Quantum Max Cut on a graph with 9 vertices and 15 edges

On 9 qubits, hᵢⱼ = (1 − SWAPᵢⱼ)/2 projects on a singlet. Bound the top eigenvalue λ of Σ hᵢⱼ over the 15 edges 1–2, 1–9, 2–3, 2–4, 3–4, 3–8, 4–5, 4–9, 5–6, 5–7, 6–7, 6–8, 7–8, 7–9, 8–9.

Bounds are rounded outwards (lower ones down, upper ones up). Percentages come from the printed bounds, and the share of λ that the matching achieves is rounded down.

Any state's score bounds λ from below. A maximum cut, {1,4,7,8} | {2,3,5,6,9}, misses 2–3, 5–6, 7–8, and scores 12/2 as a product state. Singlets on the matching 2–3, 4–5, 6–7, 8–9 leave 1/4 on the other edges, and score 4 + 11/4 = 6.75.

From above, a star of d edges has Σh ≤ (d+1)/2, so the positive parts of 2⟨h⟩ − 1 form a fractional matching. Its dual, yᵢ + yⱼ ≥ 1 with y = 1/2 on every vertex, gives λ ≤ (15 + 4.5)/2 = 9.75.

Squares of Hermitian operators are nonnegative, and expand by h² = h and {hᵢⱼ, hᵢₖ} = (hᵢⱼ + hᵢₖ − hⱼₖ)/2.
  (4 − 3h₁₂ − 2h₁₉)² = 16 − 12h₁₂ − 9h₁₉ − 3h₂₉, weight 42
  (7 − 4(h₁₂ + h₂₃) − 2h₂₄)² = 49 − 28(h₁₂ + h₂₃) − 16h₂₄ − 8h₁₃ − 4(h₁₄ + h₃₄), weight 15
  (6 − h₂₄ − 2(h₃₄ + h₄₉) − 4h₄₅)² = 36 − 7h₂₄ − 13(h₃₄ + h₄₉) − 22h₄₅ − (h₂₃ + h₂₉) − 2(h₂₅ + h₃₉) − 4(h₃₅ + h₅₉), weight 30
  (10 − 6h₄₅ − 5(h₅₆ + h₅₇))² = 100 − 54h₄₅ − 47.5(h₅₆ + h₅₇) − 15(h₄₆ + h₄₇) − 12.5h₆₇, weight 5
  (8 − 4(h₃₈ + h₆₈) − 3h₇₈ − 2h₈₉)² = 64 − 30(h₃₈ + h₆₈) − 24h₇₈ − 17h₈₉ − 8h₃₆ − 6(h₃₇ + h₆₇) − 4(h₃₉ + h₆₉) − 3h₇₉, weight 31
  (5 − 2(h₁₉ + h₄₉) − 3h₇₉ − h₈₉)² = 25 − 10(h₁₉ + h₄₉) − 13.5h₇₉ − 5.5h₈₉ − 2h₁₄ − 3(h₁₇ + h₄₇) − (h₁₈ + h₄₈) − 1.5h₇₈, weight 54
  (3 − 2(h₂₃ + h₂₄ + h₃₄))² = 9 − 6(h₂₃ + h₂₄ + h₃₄), weight 80
  (3 − 2(h₅₆ + h₅₇ + h₆₇))² = 9 − 6(h₅₆ + h₅₇ + h₆₇), weight 115
  (3 − 2(h₇₈ + h₇₉ + h₈₉))² = 9 − 6(h₇₈ + h₇₉ + h₈₉), weight 18
The weighted sum is ≥ 0, with constant 42×16 + 15×49 + 30×36 + 5×100 + 31×64 + 54×25 + 80×9 + 115×9 + 18×9 = 8238. Dropping non-edges, each coefficient of −h should reach 930:
  1–2: 42×12 + 15×28 = 924, short by 6
  1–9: 42×9 + 54×10 = 918, short by 12
  2–3: 15×28 + 30×1 + 80×6 = 930
  2–4: 15×16 + 30×7 + 80×6 = 930
  3–4: 15×4 + 30×13 + 80×6 = 930
  3–8: 31×30 = 930
  4–5: 30×22 + 5×54 = 930
  4–9: 30×13 + 54×10 = 930
  5–6: 5×47.5 + 115×6 = 927.5, short by 2.5
  5–7: 5×47.5 + 115×6 = 927.5, short by 2.5
  6–7: 5×12.5 + 31×6 + 115×6 = 938.5
  6–8: 31×30 = 930
  7–8: 31×24 + 54×1.5 + 18×6 = 933
  7–9: 31×3 + 54×13.5 + 18×6 = 930
  8–9: 31×17 + 54×5.5 + 18×6 = 932
Since h ≤ 1, λ ≤ (8238 + 23)/930 < 8.8828.

Diagonalization certifies 8.08674 ≤ λ ≤ 8.08675. Measured from the lower end, the stars are 21% off and these squares 9.8%. At level k of a hierarchy, a semidefinite program finds the best sum of squares of degree-k polynomials in Paulis or swaps:
  Pauli level 1 (36 moments): λ ≤ 11.0148, 36% off
  swap level 1 (414 moments): λ ≤ 8.3040, 2.7% off
  Pauli level 2 (414 moments, 0.2 s): λ ≤ 8.1757, 1.1% off
  swap level 1 plus products of two edges (1410 moments, 2 s): λ ≤ 8.08675, <0.001% off

Uncertified ⟨h⟩ at swap level 1 (in brackets, the top eigenstate): 0.78 (0.81) on 1–2, 0.62 (0.58) on 1–9, 0.48 (0.40) on 2–3, 0.53 (0.57) on 2–4, 0.41 (0.31) on 3–4, 0.71 (0.70) on 3–8, 0.69 (0.62) on 4–5, 0.59 (0.68) on 4–9, 0.46 (0.39) on 5–6, 0.65 (0.79) on 5–7, 0.34 (0.20) on 6–7, 0.69 (0.73) on 6–8, 0.34 (0.34) on 7–8, 0.67 (0.61) on 7–9, 0.35 (0.34) on 8–9. The relaxation puts 12.183 on the 36 pairs within {1…9}, where a total spin ≥ 1/2 allows (9 − 1)(9 + 3)/8 = 12. That constraint alone gives 8.2567, closing 22% of the gap.

Total spin 9/2 scores 0. For each lower total spin S, the top eigenvalue, and its bound from swap level 1 with ⟨hS²⟩ = S(S+1)⟨h⟩ imposed:
  S = 7/2, irrep [8,1], dimension 9 − 1 = 8: 3.096; bound 3.101
  S = 5/2, irrep [7,2], dimension 36 − 9 = 27: 5.387; bound 5.589
  S = 3/2, irrep [6,3], dimension 84 − 36 = 48: 7.057; bound 7.305
  S = 1/2, irrep [5,4], dimension 126 − 84 = 42: 8.087; bound 8.253
Only S = 1/2 has a bound reaching λ.

By the printed squares alone, the matching achieves 6.75/8.8828 ≥ 75.9% of λ.